Cutting an 11-site piece of the triangular lattice into fragments: lower bounds in the Hubbard model

The sites, with one orbital each, lie on a triangular grid:

   1   2
 3   4   5   6   7
           8       9
            10  11

The 15 nearest-neighbour bonds are 1–2, 3–4–5–6–7, 10–11, 1–3, 1–4, 2–4, 2–5, 5–8, 6–8, 7–9, 8–10 and 9–11. The Hamiltonian is H = −t Σ hᵢⱼ + U Σ nᵢ↑nᵢ↓, where hᵢⱼ = Σσ (c†ᵢσ cⱼσ + h.c.) hops along a bond. Here t = 1 and U = 4, so energies are in units of t.

We bound E₀, the lowest energy of this finite lattice model with 11 electrons, using interacting pieces of at most five sites.

Bounds are rounded outwards (lower ones down, upper ones up, after a tiny safety margin that can shift even round values), unless marked “about”. Gaps and percentages come from the printed numbers.

From above, the best determinant found gives −5.703 and a Lanczos vector of spin 1/2 over 213,444 determinants gives E₀ ≤ −7.202, with a hopping energy of −12.5. For a lower bound, put xᵢ = nᵢ − 1 and qᵢ = xᵢ²/2. Since Σxᵢ = 0, the on-site terms equal 4Σqᵢ, and any multiple μΣxᵢ can be subtracted. If H is cut into pieces, E₀ is at least the sum of their lowest eigenvalues, each taken over all electron numbers N and spins S (Anderson's bound).

Start with the bonds. Each term is shared equally among those of the 15 pieces that contain it. Here μ = 0. Like pieces share a row.

piece | how many | N, S | energy ≥
−h₁₂ + (4/3)(q₁ + q₂) | 2 | 2, 0 | −1.4416
−h₁₃ + (4/3)q₁ + 2q₃ | 3 | 2, 0 | −1.3334
−h₁₄ + (4/3)q₁ + q₄ | 5 | 2, 0 | −1.5001
−h₃₄ + 2q₃ + q₄ | 1 | 2, 0 | −1.3861
−h₄₅ + q₄ + q₅ | 1 | 2, 0 | −1.5616
−h₇₉ + 2(q₇ + q₉) | 3 | 2, 0 | −1.2361

So E₀ ≥ −2×1.4416 − 3×1.3334 − 5×1.5001 − 1.3861 − 1.5616 − 3×1.2361 = −21.0399. The pieces' ground states disagree: ⟨q₄⟩ is 0.162 in {3, 4} but 0.189 in {4, 5} (the symmetry-averaged trial state has 0.130). Moving a little of a term to the piece where it contributes the higher energy raises the sum.

The next table tunes the shares, then adds a free-electron piece that spans the whole graph (its minimum is −Σ|one-electron levels|), and then lets overlapping pieces trade terms Sᵢ·Sⱼ, xᵢxⱼ and longer hops that cancel in the sum. Each entry has its own tuned μ. A piece that lies inside a larger one is dropped.

pieces | how many | sites in each | equal | tuned | free piece | trades | gap/hopping energy | seconds
bonds | 15 | 2 | −21.04 | −20.96 | −13.25 | −13.25 | 48% | 1.4
stars (a site and its neighbours) | 8 | 3–5 | −9.54 | −8.42 | −8.42 | −8.36 | 9.3% | 3.4
connected triples | 21 | 3 | −12.75 | −10.15 | −9.90 | −9.69 | 20% | 4.2
connected sets of four | 29 | 4 | −12.60 | −8.77 | −8.77 | −8.33 | 9.0% | 12

For the connected sets of four, the three steps remove 71%, 0% and 8% of the equal shares' gap. Without the free piece, the tuned bonds do worse than simply dropping U, which gives about −15.46.

Here is a whole certificate on the stars, with the shares from the column “tuned” rounded. Here μ = 0.15. Copies are images under the symmetry (6↔8, 7↔10, 9↔11). A piece's slack is its mean in the symmetry-averaged trial state less its bound.

piece | copies | N, S | energy ≥ | slack
−(h₁₂ + h₁₃ + h₁₄ + h₃₄) − 0.95h₂₄ − 0.55h₂₅ − 0.6h₄₅ + 4(q₁ + q₃) + 3.45q₂ + 3.7q₄ + 1.05q₅ − 0.15(x₁ + x₂ + x₃ + x₄) + 0.1x₅ | 1 | 4, 0 | −2.615 | 0.153
−0.05h₂₄ − 0.45(h₂₅ + h₅₆ + h₅₈) − 0.4h₄₅ − 0.1h₆₈ + 0.55q₂ + 0.3q₄ + 2.95q₅ + 0.5(q₆ + q₈) − 0.05x₅ − 0.1(x₆ + x₈) | 1 | 5, 3/2 | −1.004 | 0.268
−0.4h₅₆ − 0.15h₅₈ − 0.5h₆₇ − 0.45h₆₈ + 3.05q₆ + 0.75q₇ + 0.4q₈ − 0.1x₅ + 0.05x₆ + 0.1x₇ − 0.05x₈ | 2 | 4, 0 | −0.904 | 0.171
−0.5(h₆₇ + h₇₉) + 0.05q₆ + 3.1q₇ + 0.45q₉ − 0.05(x₆ + x₉) − 0.15x₇ | 2 | 3, 1/2 | −0.771 | 0.138
−0.5(h₇₉ + h₉,₁₁) + 0.15q₇ + 3.2q₉ + 0.35q₁₁ − 0.1x₇ − 0.05(x₉ + x₁₁) | 2 | 4, 0 | −0.768 | 0.132

So E₀ ≥ −2.615 − 1.004 − 2×0.904 − 2×0.771 − 2×0.768 = −8.505. The slacks of all copies add up to 1.303, which is this certificate's gap, and 26% of that lies in the piece on {5, 6, 7, 8} and its image. The best entry in the table of all the cuts gives −8.33 ≤ E₀ ≤ −7.202.